Covering a molecule with small reduced density matrices: 7 electrons in 6 orbitals of the radical anion of propene

C₃H₆⁻, the radical anion of propene (SMILES CC=C, with its heavy atoms numbered from the left). Bond lengths in Å: C2–C3 1.45; C3–H8, C3–H9 1.10. We keep 7 electrons in 6 delocalized ROHF/6-31G* orbitals of the doublet, named by their main parts, and freeze the other 18. Filled in the mean field: 1 = σ(C3–H8) + σ(C3–H9), 2 = σ(C3–H8) − σ(C3–H9), 3 = π(C2–C3). Half filled: 4 = π*(C2–C3). Empty: 5 = σ*(C3–H8) + σ*(C3–H9), 6 = σ*(C3–H8) − σ*(C3–H9).

H = Σ h_pq E_pq + ½ Σ (pq|rs)(E_pq E_rs − δ_qr E_ps), where E_pq = a_p†a_q + b_p†b_q, and a and b annihilate up and down electrons. Our bounds are for this finite model, defined by these rounded integrals, with h_pq = h_qp, (pq|rs) = (qp|rs) = (rs|pq) and all others zero. Repulsion integrals under 12 were replaced by their mean field. All energies are in millihartree.
h11 = −2969, h22 = −2688, h33 = −2249, h44 = −1943, h55 = −2045, h66 = −2035, h13 = 3, h14 = −25, h15 = −391, h26 = −315, h34 = 358, h35 = −33, h45 = 1
(11|11) = 574, (11|22) = 514, (11|33) = 356, (11|44) = 341, (11|55) = 551, (11|66) = 512, (22|22) = 506, (22|33) = 349, (22|44) = 328, (22|55) = 500, (22|66) = 510, (33|33) = 427, (33|44) = 401, (33|55) = 352, (33|66) = 384, (44|44) = 396, (44|55) = 335, (44|66) = 355, (55|55) = 563, (55|66) = 513, (66|66) = 564
(12|12) = 145, (13|13) = 24, (14|14) = 30, (15|15) = 112, (16|16) = 50, (25|25) = 70, (26|26) = 111, (34|34) = 130, (35|35) = 15, (36|36) = 16, (45|45) = 18, (46|46) = 14, (56|56) = 95
(11|15) = 86, (11|26) = 26, (11|34) = −107, (11|35) = 12, (11|45) = 12, (22|15) = 36, (22|26) = 27, (22|34) = −87, (33|14) = 12, (33|15) = 61, (33|26) = 73, (33|45) = −15, (44|13) = −13, (44|14) = 16, (44|15) = 57, (44|26) = 60, (55|13) = 14, (55|14) = −13, (55|15) = 82, (55|26) = 20, (55|34) = −98, (55|35) = 17, (66|15) = 57, (66|26) = 71, (66|34) = −101, (66|35) = 14
(12|16) = −28, (12|25) = −61, (12|36) = −25, (12|46) = 27, (12|56) = 106, (13|14) = −26, (13|26) = −16, (13|34) = 15, (13|45) = −12, (14|26) = 21, (14|34) = −20, (14|45) = 13, (15|26) = 78, (15|34) = −35, (15|35) = 15, (15|45) = −12, (16|24) = 13, (16|25) = 51, (16|56) = −34, (24|56) = −13, (25|46) = −14, (25|56) = −58, (26|34) = −27, (26|35) = 13, (26|45) = −13, (34|45) = −17, (35|45) = −13, (36|46) = −13, (36|56) = −16, (46|56) = 20

We want to raise a lower bound on the energy E of the lowest doublet by treating small clusters of orbitals exactly. Which clusters should they be, and how much does it matter that they agree where they overlap? The variational 2-RDM (two-electron reduced density matrix) lower bound, or bootstrap, is a semidefinite program. Its unknowns are the one- and two-body moments (expectation values), and it minimizes ⟨H⟩ under conditions that the true state meets. The moments that it finds, the minimizer, need not be those of any state. They can be taken real, and averaged over spin rotations and the changes of orbitals' signs that leave H unchanged. For an open shell, averaging over rotations makes the program smaller but the bound weaker. We start with the sum rules ⟨N⟩ = 7, ⟨E_pq N⟩ = 7⟨E_pq⟩ and ⟨S²⟩ = ¾, and with ⟨O†O⟩ ≥ 0 for every O that removes two electrons (the P condition), adds two (Q) or moves one (G). At each step we try several further conditions, and keep the cheapest that gains at least half as much as the best.

For orbital 1, say, α1 = a1†a1, β1 = b1†b1, α1′ = 1 − α1, n1 = E11, m1 = 2 − n1, S1 is its spin, and z1, s1 and d1 project on zero, single and double occupation. A configuration lists the number of electrons in each orbital. The upper bound comes from a trial state, here the lowest doublet eigenvector, at −9764.602. Its main configurations, with their weights rounded down, are 222100 97.8%, 112111 0.60%, 202102 0.41%, 022120 0.31%, 202120 0.19%, 121210 0.11%. Numbers are computed in floating point unless they are called proved. Proved bounds are rounded outwards. Unproved energies and gains can be off by 1 in their last digit, as we round them so that they add up. Working uses the printed numbers, an expectation value given without working uses the unrounded moments, and a 0 may be a small number rounded.

Step 1. P, Q and G give −9769.831, which leaves a gap of 5.229. We show a few of the moments, rounded, in units of 10⁻⁴. We mostly pick ones that differ a lot from the trial state's, or that a test below depends on.
moment | meaning | trial state | minimizer
d6 | orbital 6 doubly occupied | 50 | 84
m1n5 | holes in orbital 1 times electrons in orbital 5 | 212 | 313
m2n5 | holes in orbital 2 times electrons in orbital 5 | 147 | 209
S2·S4 | spin correlation of orbital 2 and π*(C2–C3) | −1 | 25
S4·S6 | spin correlation of π*(C2–C3) and orbital 6 | 0 | 29
E51² | a pair from orbital 1 to orbital 5 | −1127 | −1287
E62² | a pair from orbital 2 to orbital 6 | −1291 | −1445
Against the trial state, the minimizer changes the terms of H that move no electrons by +5.60. Among the others, it saves most on moving a pair from orbital 1 to orbital 5 (−1.79), then a pair from orbital 2 to orbital 6 (−1.71), then an electron from orbital 1 to orbital 5 (−1.54).

Erdahl's T1 condition is ⟨O†O + OO†⟩ ≥ 0 for any sum O of products of three annihilators. The three-body terms cancel. T2 is like T1, but for products of a creator followed by two annihilators. The negative eigenvalues of the whole T1 matrix, over spin orbitals, add up to −892 in those units, with most weight on products of the orbitals 125 (10%), 246 (9%), 146 (7%) and 245 (7%). Those of T2 add up to −4116, led by 6†15 (4%), 5†15 (3%), 4†15 (3%) and 5†46 (3%).

To find the numbered tests, we scan thousands of simple inequalities at the minimizer, and pick a few that it breaks, favouring short ones with a large estimated gain.

(1) This tests the amplitude for moving a pair from orbital 1 to orbital 2 with the T1 operators u = a1b1a5 and v = a2b2a5, writing (u,v) for ⟨u†v + vu†⟩.
(u,u) = ⟨α1β1α5 + α1′β1′α5′⟩ = ⟨α5 + α1′β1′ − α1′α5 − β1′α5⟩ = 105 + 57 − 82 − 74 = 6
(v,v) = ⟨α2β2α5 + α2′β2′α5′⟩ = ⟨α5 + α2′β2′ − α2′α5 − β2′α5⟩ = 105 + 80 − 51 − 54 = 80
(u,v) = ⟨a2†b2†b1a1⟩ = 43
For O = 2u − v, (O,O) = 4(6) + 80 − 4(43) = −68, which is impossible. The trial state gives 70.

(2) The spin of π*(C2–C3) can couple to orbital 6 only while that holds one electron, and S4·S6 is −¾ in a singlet and ¼ in a triplet. So S4·S6 ≤ ¼ s6.
⟨¼ s6 − S4·S6⟩ = ¼(62) − 29 = −13.5, which is impossible. The trial state gives 19.3.

We can ask that a few orbitals have a positive reduced density matrix, with only the electron numbers and spins that the other orbitals can complete. Its higher moments are new unknowns, shared with any other condition on those orbitals.
A condition's cost is its number of Lagrange multipliers: one for an equation or inequality, and r(r + 1)/2 for each spin block with r rows, which makes 2034 for P, Q and G. Its least eigenvalue is that of its matrix at the current minimizer, in the moments' units, with a row for each distinct product of operators. Its gain is the rise in the bound when we add it and solve again. A density matrix has a row for each allowed state. Higher moments are chosen to make the least eigenvalue as large as possible, even where kept conditions share them.
We rank the small sets of orbitals by an estimate of their gain, and try the leading ones and a few others. Once we have kept two sets of four orbitals, we rank only sets of three, and try a set of four only if a test points to it or it was a runner-up in the last step.
condition | cost | least eigenvalue | gain
density matrix of {4,6} | 15 | −6.9 | 0.036
density matrix of {1,2,5} | 104 | −1.3 | 0.191
density matrix of {1,3,4} | 104 | −0.55 | 0.046
density matrix of {1,5,6} | 104 | −1.2 | 0.164
density matrix of {4,5,6} | 104 | −2.9 | 0.148
density matrix of {1,2,4,5} | 846 | −0.84 | 1.220
density matrix of {1,2,5,6} | 846 | −0.70 | 1.619
We keep the density matrix of {1,2,5,6}, and the gap falls to 3.610.

T2′ extends T2 by letting each of its two squares add its own single annihilators, on any of the same orbitals, to O. Braces limit O to some orbitals. Doublet or quartet limits O to that spin. An independent density matrix keeps its higher moments to itself, which matters only if it has two or more orbitals in common with another. Three-positivity is ⟨O†O⟩ ≥ 0 for every O with terms of degree one and three, with the three-body moments as new unknowns.
How much of that density matrix was needed? Each of these follows from it, and is tried in its place.
condition | cost | least eigenvalue | gain | part of its gain
T1 on {1,2,5,6} | 220 | −17 | 0.340 | 21%
quartet T2 on {1,2,5,6} | 300 | −14 | 0.757 | 47%
density matrices of {1,2,5}, {1,2,6}, {1,5,6} and {2,5,6} | 416 | −1.5 | 0.539 | 33%
independent density matrices of {1,2,5}, {1,2,6}, {1,5,6} and {2,5,6} | 416 | – | 0.398 | 25%
T2′ on {1,2,5,6} | 2928 | −33 | 0.950 | 59%
T1 on {1,2,5,6} plus T2′ on {1,2,5,6} | 3148 | – | 0.950 | 59%
three-positivity on {1,2,5,6} | 5732 | −25 | 1.513 | 93%

Step 2.
moment | meaning | trial state | minimizer
z1 | orbital 1 empty | 38 | 50
m3n6 | holes in π(C2–C3) times electrons in orbital 6 | 17 | 75
S4·S6 | spin correlation of π*(C2–C3) and orbital 6 | 0 | 18
E51 | an electron from orbital 1 to orbital 5 | 6 | 5
E41E54 | electrons from orbital 1 to π*(C2–C3) and from π*(C2–C3) to orbital 5 | −227 | −663

(3) This tests the amplitude for moving an electron from orbital 1 to orbital 5 with the T2 operators u = b1†a1a5, v = b2†a2a5 and w = b4†a1a4.
(u,u) = ⟨α1β1′α5 + α1′β1α5′⟩ = ⟨α1′ − α1′β1′ − α1′α5 + β1′α5⟩ = 89 − 50 − 71 + 59 = 27
(v,v) = ⟨α2β2′α5 + α2′β2α5′⟩ = ⟨α2′ − α2′β2′ − α2′α5 + β2′α5⟩ = 113 − 73 − 44 + 51 = 47
(w,w) = ⟨α1α4β4′ + α1′α4′β4⟩ = ⟨α4 − α1′α4 + α1′β4 − α4β4⟩ = 5021 − 58 + 52 − 46 = 4969
(u,v) = ⟨−a1†b2†b1a2⟩ = −34
(u,w) = ⟨−a5†b4†b1a4⟩ = 218
(v,w) = 0
For O = 20u + 13v − w, (O,O) = 400(27) + 169(47) + 4969 + 520(−34) − 40(218) − 26(0) = −2688, which is impossible. The trial state gives 5300.

condition | cost | least eigenvalue | gain if independent | gain
density matrix of {1,2,3} | 104 | 0.09 | 0.000 | 0.003
density matrix of {1,4,5} | 104 | −1.2 | 0.089 | 0.274
density matrix of {3,4,5} | 104 | −1.4 | – | 0.158
density matrix of {4,5,6} | 104 | −2.1 | 0.034 | 0.039
density matrix of {1,2,4,5} | 846 | −0.57 | 0.677 | 1.168
density matrix of {1,3,4,5} | 846 | −0.91 | 0.804 | 1.173
density matrix of {1,4,5,6} | 846 | −0.78 | 0.776 | 1.177
We keep the density matrix of {1,4,5,6}, and the gap falls to 2.433.

Step 3.
moment | meaning | trial state | minimizer
m2m3 | holes in orbital 2 times holes in π(C2–C3) | 12 | 51
m3n6 | holes in π(C2–C3) times electrons in orbital 6 | 17 | 62
S1·S4 | spin correlation of orbital 1 and π*(C2–C3) | 0 | 10
E53 | an electron from π(C2–C3) to orbital 5 | 56 | 73
E61E42 | electrons from orbital 1 to orbital 6 and from orbital 2 to π*(C2–C3) | −38 | −179

The negative eigenvalues of T1 add up to −345, led by 145 (10%), 245 (8%), 246 (8%) and 125 (6%). Those of T2 add up to −1556, led by 2†35 (3%), 6†26 (3%), 2†36 (3%) and 2†15 (3%).

condition | cost | least eigenvalue | gain if independent | gain
density matrix of {1,2,3} | 104 | 0.10 | 0.000 | 0.000
density matrix of {1,2,4} | 104 | −1.1 | 0.044 | 0.052
density matrix of {1,3,4} | 104 | −0.45 | 0.028 | 0.046
density matrix of {2,4,5} | 104 | −0.03 | 0.000 | 0.009
density matrix of {1,2,4,5} | 846 | −0.40 | 0.094 | 0.233
density matrix of {1,3,4,5} | 846 | −0.51 | 0.515 | 0.925
We keep the density matrix of {1,3,4,5}, and the gap falls to 1.508.

Step 4.
moment | meaning | trial state | minimizer
m2m3 | holes in orbital 2 times holes in π(C2–C3) | 12 | 38
m3n6 | holes in π(C2–C3) times electrons in orbital 6 | 17 | 45
S1·S4 | spin correlation of orbital 1 and π*(C2–C3) | 0 | 11
E52E64 | electrons from orbital 2 to orbital 5 and from π*(C2–C3) to orbital 6 | 138 | 335
E61E42 | electrons from orbital 1 to orbital 6 and from orbital 2 to π*(C2–C3) | −38 | −154
Against the trial state, the minimizer changes the terms of H that move no electrons by +2.34. Among the others, it saves most on moving two electrons from orbitals 1 and 2 to π*(C2–C3) and orbital 6 (−0.76), then two electrons from orbital 2 and π*(C2–C3) to orbitals 5 and 6 (−0.60), then a pair from orbital 2 to orbital 6 (−0.43).

condition | cost | least eigenvalue | gain if independent | gain
density matrix of {1,2,3} | 104 | 0.06 | 0.000 | 0.000
density matrix of {1,2,4} | 104 | −0.68 | 0.032 | 0.040
density matrix of {1,3,6} | 104 | 0.07 | 0.000 | 0.000
density matrix of {3,5,6} | 104 | 0.03 | 0.000 | 0.000
density matrix of {1,2,4,5} | 846 | −0.30 | 0.082 | 0.244
We keep the density matrix of {1,2,4,5}, and the gap falls to 1.264.

In one more step we solve with 5 conditions, but the one that we would keep narrows the gap by under 1%. We stop without it.

These four additions cost 3384. Leaving out each addition in turn would lose 1.053, 0.122, 0.936 and 0.244. For comparison, P, Q and G would leave 3.777 with the density matrices of all triples at a cost of 2080, or 1.200 with all of T1 at a cost of 2695, or 0.101 with all of T2′ at a cost of 30201.

For the member of the multiplet with Sz = S, which S₊ annihilates, instead of the average over rotations, P, Q and G alone would cost 5772 and leave an energy gap of 2.450.

For the conditions that we kept, the Lagrange multipliers write H as a constant plus terms with nonnegative expectation values (a sum-of-squares certificate, too long to print). Rounding them and the trial state, checking in exact arithmetic and rounding the result outwards proves −9765.867 ≤ E ≤ −9764.602.
Evaluating the certificate in the trial state shows where the remaining gap is, rounded so as to add up: 0.119 in P, 0.159 in Q, 0.589 in G, 0.107 in the density matrix of {1,2,5,6}, 0.101 in the density matrix of {1,4,5,6}, 0.103 in the density matrix of {1,3,4,5} and 0.086 in the density matrix of {1,2,4,5}.